A quantum dot of 23 unit cubes in three layers

Layer 1:
A · · · B ·
C D E F G ·
H I J · · ·

Layer 2:
· · · · · ·
K L M N O P
Q R S T · ·

Layer 3:
· · · · · ·
U V · · · ·
W · · · · ·

Layers are stacked along z, with x to the right and y up the page. Bound the lowest eigenvalue λ of the continuum −∇² in the union of A to W, with ψ = 0 on its surface. How is the kinetic energy shared between the directions?

Bounds, including the ranges in percent, are rounded outwards (lower ones down, upper ones up). Gaps and those ranges come from the printed bounds.

Enlarging the dot lowers λ, so the enclosing 6×3×3 box gives λ ≥ π²(1/36 + 1/9 + 1/9) ≥ 2.467. The ball of the same volume 23, with a radius just under 1.7642, lies lower too (Faber–Krahn), so λ ≥ π²/1.7642² ≥ 3.171. Along a wall-to-wall chord of length ℓ, the kinetic energy is at least π²/ℓ² per unit probability. Summed over the axis-parallel chords through a point, 1/ℓ² is 1/25 + 1/9 + 1/9 = 59/225 in C; 1/9 + 1/9 + 1/9 = 1/3 in H; 1/36 + 1/9 + 1/4 = 7/18 in K and L; 1/25 + 1/9 + 1/4 = 361/900 in D; 1/16 + 1/9 + 1/4 = 61/144 in Q; 1/36 + 1/4 + 1/4 = 19/36 in M and N; and no less in A, B, E, F, G, I, J, O, P, R, S, T, U, V and W. So λ ≥ 59π²/225 ≥ 2.588.

A plane section, which costs at least its own lowest level (certified separately), can replace two of the chords. Each cube then pays for its section and for the chord normal to it.

normal | sections and their lower bounds | a cheapest cube | λ ≥
x | ACHKQUW 3.47; DILRV 4.69; EJMS 4.93; BGO, FNT 9.58; P 19.73 | K: 3.47 + π²/36 | 3.74
y | CDEFGKLMNOPUV 2.46; HIJQRSTW 3.41; A, B 19.73 | C: 2.46 + π²/9 | 3.55
z | KLMNOPQRST 3.05; ABCDEFGHIJ 3.41; UVW 9.58 | K: 3.05 + π²/9 | 4.14

The inscribed 3×2×2 box CDEHIJKLMQRS gives λ ≤ 11π²/18 ≤ 6.032. A better trial state mixes the normalized ground states of four boxes, each extended by zero: u₁ on CDEHIJKLMQRS (3×2×2, level 6.032), u₂ on KLMNQRST (4×2×1, level 12.96), u₃ on CDKLUV (2×1×3, level 13.44) and u₄ on CHKQUW (1×2×3, level 13.44). Where they overlap, (∫uᵢuⱼ, ∫∇uᵢ·∇uⱼ) is (0.534, 2.97) for u₁u₂; (0.394, 1.84) for u₁u₃; (0.290, 1.36) for u₁u₄; (0.258, 1.08) for u₂u₃; (0.171, 0.719) for u₂u₄; (0.360, 2.18) for u₃u₄. These are rounded to the safe side, and ψ = 50u₁ + 2u₂ + 4u₃ + 3u₄ has ∫ψ² ≥ 2895.22 and ∫|∇ψ|² ≤ 17284.068, so λ ≤ 5.970.

Hersch's method gives each shared face its own number p, and adds p∫ψ² over that face to the energy on one side and −p∫ψ² on the other, which changes nothing in total. Each cube then separates into intervals with these Robin coefficients at their ends (∞ at walls), and λ is at least the lowest cube's level. The table gives each interval's two coefficients and its ground state, with rounded constants and coordinates measured within the cube, and adds up the exact levels, each rounded down.

cube | x ends: ground state | y | z | level ≥
A | (∞, ∞): sin(πx) | (−3.7, ∞): sinh(3.70(1−y)) | (∞, ∞): sin(πz) | 9.86 − 13.66 + 9.86 = 6.06
B | (∞, ∞): sin(πx) | (−3.7, ∞): sinh(3.70(1−y)) | (∞, ∞): sin(πz) | 9.86 − 13.66 + 9.86 = 6.06
C | (∞, −0.5): sin(1.17x) | (0.1, 3.7): sin(1.31(1−y) + 0.34) | (∞, 0): sin(πz/2) | 1.35 + 1.70 + 2.46 = 5.51
D | (0.5, 0.5): cos(0.960x − 0.48) | (0, ∞): cos(πy/2) | (∞, −0.2): sin(1.43z) | 0.92 + 2.46 + 2.05 = 5.43
E | (−0.5, 2.2): sin(0.616(1−x) + 0.27) | (0.2, ∞): sin(1.69(1−y)) | (∞, −0.1): sin(1.50z) | 0.37 + 2.85 + 2.26 = 5.48
F | (−2.2, 1.6): cosh(2.21(1−x) + 0.92) | (∞, ∞): sin(πy) | (∞, −0.8): sin(0.759z) | −4.88 + 9.86 + 0.57 = 5.55
G | (−1.6, ∞): sinh(1.43(1−x)) | (∞, 3.7): sin(2.54y) | (∞, −0.6): sin(1.05z) | −2.04 + 6.45 + 1.10 = 5.51
H | (∞, −0.6): sin(1.05x) | (∞, −0.1): sin(1.50y) | (∞, −0.2): sin(1.43z) | 1.10 + 2.26 + 2.05 = 5.41
I | (0.6, 0.4): cos(0.956x − 0.56) | (∞, 0): sin(πy/2) | (∞, −0.2): sin(1.43z) | 0.91 + 2.46 + 2.05 = 5.42
J | (−0.4, ∞): sin(1.26(1−x)) | (∞, −0.2): sin(1.43y) | (∞, −0.3): sin(1.35z) | 1.59 + 2.05 + 1.82 = 5.46
K | (∞, −0.3): sin(1.35x) | (0.1, ∞): sin(1.63(1−y)) | (0, 1.4): cos(0.967z) | 1.82 + 2.66 + 0.93 = 5.41
L | (0.3, 0.6): cos(0.905x − 0.32) | (0.3, ∞): sin(1.74(1−y)) | (0.2, 2.6): sin(1.27(1−z) + 0.45) | 0.81 + 3.03 + 1.61 = 5.45
M | (−0.6, 1.5): 1 + 1.50(1−x) | (0.2, ∞): sin(1.69(1−y)) | (0.1, ∞): sin(1.63(1−z)) | 2.85 + 2.66 = 5.51
N | (−1.5, 2.8): sinh(1.45(1−x) + 0.57) | (0.9, ∞): sin(1.99(1−y)) | (0.8, ∞): sin(1.96(1−z)) | −2.10 + 3.97 + 3.83 = 5.70
O | (−2.8, 3.7): sinh(2.80(1−x) + 0.99) | (∞, ∞): sin(πy) | (0.6, ∞): sin(1.88(1−z)) | −7.83 + 9.86 + 3.53 = 5.56
P | (−3.7, ∞): sinh(3.70(1−x)) | (∞, ∞): sin(πy) | (∞, ∞): sin(πz) | −13.66 + 9.86 + 9.86 = 6.06
Q | (∞, −0.3): sin(1.35x) | (∞, −0.1): sin(1.50y) | (0.2, 2.1): sin(1.21(1−z) + 0.52) | 1.82 + 2.26 + 1.46 = 5.54
R | (0.3, 0.5): cos(0.861x − 0.34) | (∞, −0.3): sin(1.35y) | (0.2, ∞): sin(1.69(1−z)) | 0.74 + 1.82 + 2.85 = 5.41
S | (−0.5, 2.2): sin(0.616(1−x) + 0.27) | (∞, −0.2): sin(1.43y) | (0.3, ∞): sin(1.74(1−z)) | 0.37 + 2.05 + 3.03 = 5.45
T | (−2.2, ∞): sinh(2.14(1−x)) | (∞, −0.9): sin(0.542y) | (∞, ∞): sin(πz) | −4.58 + 0.29 + 9.86 = 5.57
U | (∞, 0.1): sin(1.63x) | (1, ∞): sin(2.03(1−y)) | (−1.4, ∞): sinh(1.14(1−z)) | 2.66 + 4.11 − 1.31 = 5.46
V | (−0.1, ∞): sin(1.50(1−x)) | (∞, ∞): sin(πy) | (−2.6, ∞): sinh(2.57(1−z)) | 2.26 + 9.86 − 6.61 = 5.51
W | (∞, ∞): sin(πx) | (∞, −1): y | (−2.1, ∞): sinh(2.03(1−z)) | 9.86 − 4.12 = 5.74

Hence λ ≥ 5.41, set by H, K and R, which beats the planes' 4.14. Subdividing tightens this. Each row below uses the optimal p on its grid for the lower bound, and Rayleigh–Ritz with piecewise triquadratic functions for the upper one. Graded parts grow as 1:3:5 from both ends.

parts per side | numbers p | functions | lower | upper | gap/upper | time
1 | 36 | 77 | 5.47 | 5.76 | 5.0% | 20 ms
2 equal | 420 | 995 | 5.54 | 5.69 | 2.6% | 80 ms
4 equal | 3888 | 9767 | 5.602 | 5.672 | 1.2% | 1.6 s
4 graded | 3888 | 9767 | 5.621 | 5.667 | 0.81% | 1.7 s
6 graded | 13716 | 35147 | 5.640 | 5.664 | 0.42% | 15 s

Let T be the ground state's kinetic energy along one axis. Multiplying that term by t is the same as dividing lengths along the axis by √t, and the new level is at most 5.664 + (t − 1)T.

axis | t | lower | upper | hence
x | 0.64 | 5.243 | 5.288 | T ≤ 1.17
x | 1.44 | 6.032 | 6.084 | T ≥ 0.836
y | 0.64 | 4.699 | 4.745 | T ≤ 2.69
y | 1.44 | 6.719 | 6.767 | T ≥ 2.39
z | 0.64 | 4.836 | 4.871 | T ≤ 2.30
z | 1.44 | 6.521 | 6.585 | T ≥ 1.94

With 5.640 ≤ λ ≤ 5.664, T is 14% to 21% of λ along x (the best trial state has 17.5%), 42% to 48% of λ along y (the best trial state has 44.6%) and 34% to 41% of λ along z (the best trial state has 37.9%).